Free energy of the four-state Potts model with couplings of both signs on the square lattice with second neighbours

The infinite square lattice with second neighbours has a site at each integer (x,y). Sites that differ by (1,0) or (0,1) share a bond of type 1, and those that differ by (1,−1) or (1,1) share a bond of type 2. Each site has one of the colours a, b, c, d, and δᵢⱼ is 1 for equal colours and 0 otherwise. The Boltzmann weight has a factor (3/2)^δᵢⱼ for each bond of type 1 and (1/6)^δᵢⱼ for each bond of type 2. Bound κ = lim Z^(1/N), where Z sums these weights on a rectangle of N sites with free boundaries. The free energy per site is −kT ln κ.

Bounds are rounded outwards (lower ones down, upper ones up), and the gaps between them come from the printed numbers.

Let λₙ and μₙ be the growth factors of Z per row on an open strip and on a cylinder, with rows of n sites. Building Z column by column instead uses a matrix S that is symmetric, because the weights are mirror symmetric. Rayleigh's principle for S, with half of a strip as trial vector, gives κ^(n−m) ≥ λₙ/λₘ for odd m < n, and tr Sⁿ gives κⁿ ≤ μₙ for even n (Calkin–Wilf).

Each growth factor is the top eigenvalue of a transfer matrix T. Rows equivalent under spatial symmetry or any permutation of the states form one class. Entry (i, j) sums the weights of all rows of class j that can follow one of class i.

Strip of 1, on a alone: λ₁ = 9/2.
Strip of 2, on aa, ab: 288T = [1323 2160; 1080 3152], so λ₂ = (4475 + √12676441)/576 ≈ 13.950.
Cylinder of 2, joined both ways round, on aa, ab: 20736T = [140049 129600; 97200 214864] maps (5, 6) to (1477845, 1775184), so 1477845/5 ≤ 20736μ₂ ≤ 1775184/6. Numerically, μ₂ ≈ 14.263.
Strip of 3, on aaa, aab, aba, abc: 41472T = [280179 843696 261792 383616; 210924 690552 261216 379008; 196344 783648 538592 818688; 143856 568512 409344 727488] maps (17, 15, 24, 19) to (30990195, 27414324, 43573848, 34619760), so 43573848/24 ≤ 41472λ₃ ≤ 27414324/15. Numerically, λ₃ ≈ 43.938.
Cylinder of 3, on aaa, aab, abc: 110592T = [1119771 3050784 746496; 762696 2015936 708608; 419904 1594368 1328128] maps (47, 33, 30) to (175699989, 123630840, 112193472), so 175699989/47 ≤ 110592μ₃ ≤ 123630840/33. Numerically, μ₃ ≈ 33.844.

Each eigenvalue lies between a Rayleigh quotient and the largest ratio (Tv)ᵢ/vᵢ of a positive vector (Collatz–Wielandt), and what follows uses those enclosures unrounded, or the exact values. The table takes the best m, and gives the least gap so far in ln κ over the estimated entropy, Δ ≈ 1.1 per site. The time at n = 5 includes finding μ₅.
n | m | κ ≥ | κ ≤ | gap/Δ | time
2 | 1 | 3.1000 | 3.7767 | 18% | <0.01 s
3 | 1 | 3.1247 | – | 17% | <0.01 s
4 | 3 | 3.1531 | 3.2286 | 2.2% | <0.01 s
5 | 3 | 3.1536 | – | 2.1% | 0.02 s
6 | 5 | 3.1544 | 3.1677 | 0.38% | 0.1 s
7 | 5 | 3.1545 | – | 0.38% | 0.08 s
8 | 7 | 3.1546 | 3.1574 | 0.081% | 2 s
9 | 7 | 3.1546 | – | 0.081% | 2 s

Altogether 3.1546 ≤ κ ≤ 3.1574, so 1.14886 ≤ ln κ ≤ 1.14975. With all weights raised to the powers 1 ∓ 0.1, μ₈ gives κ ≤ 3.1426 and κ ≤ 3.1830. As ln κ is convex in that power, chords to κ ≥ 3.1546 bound its slope, the mean log weight per site: 0.038 ≤ ⟨ln w⟩ ≤ 0.090. So the entropy has 1.058 ≤ ln κ − ⟨ln w⟩ ≤ 1.112.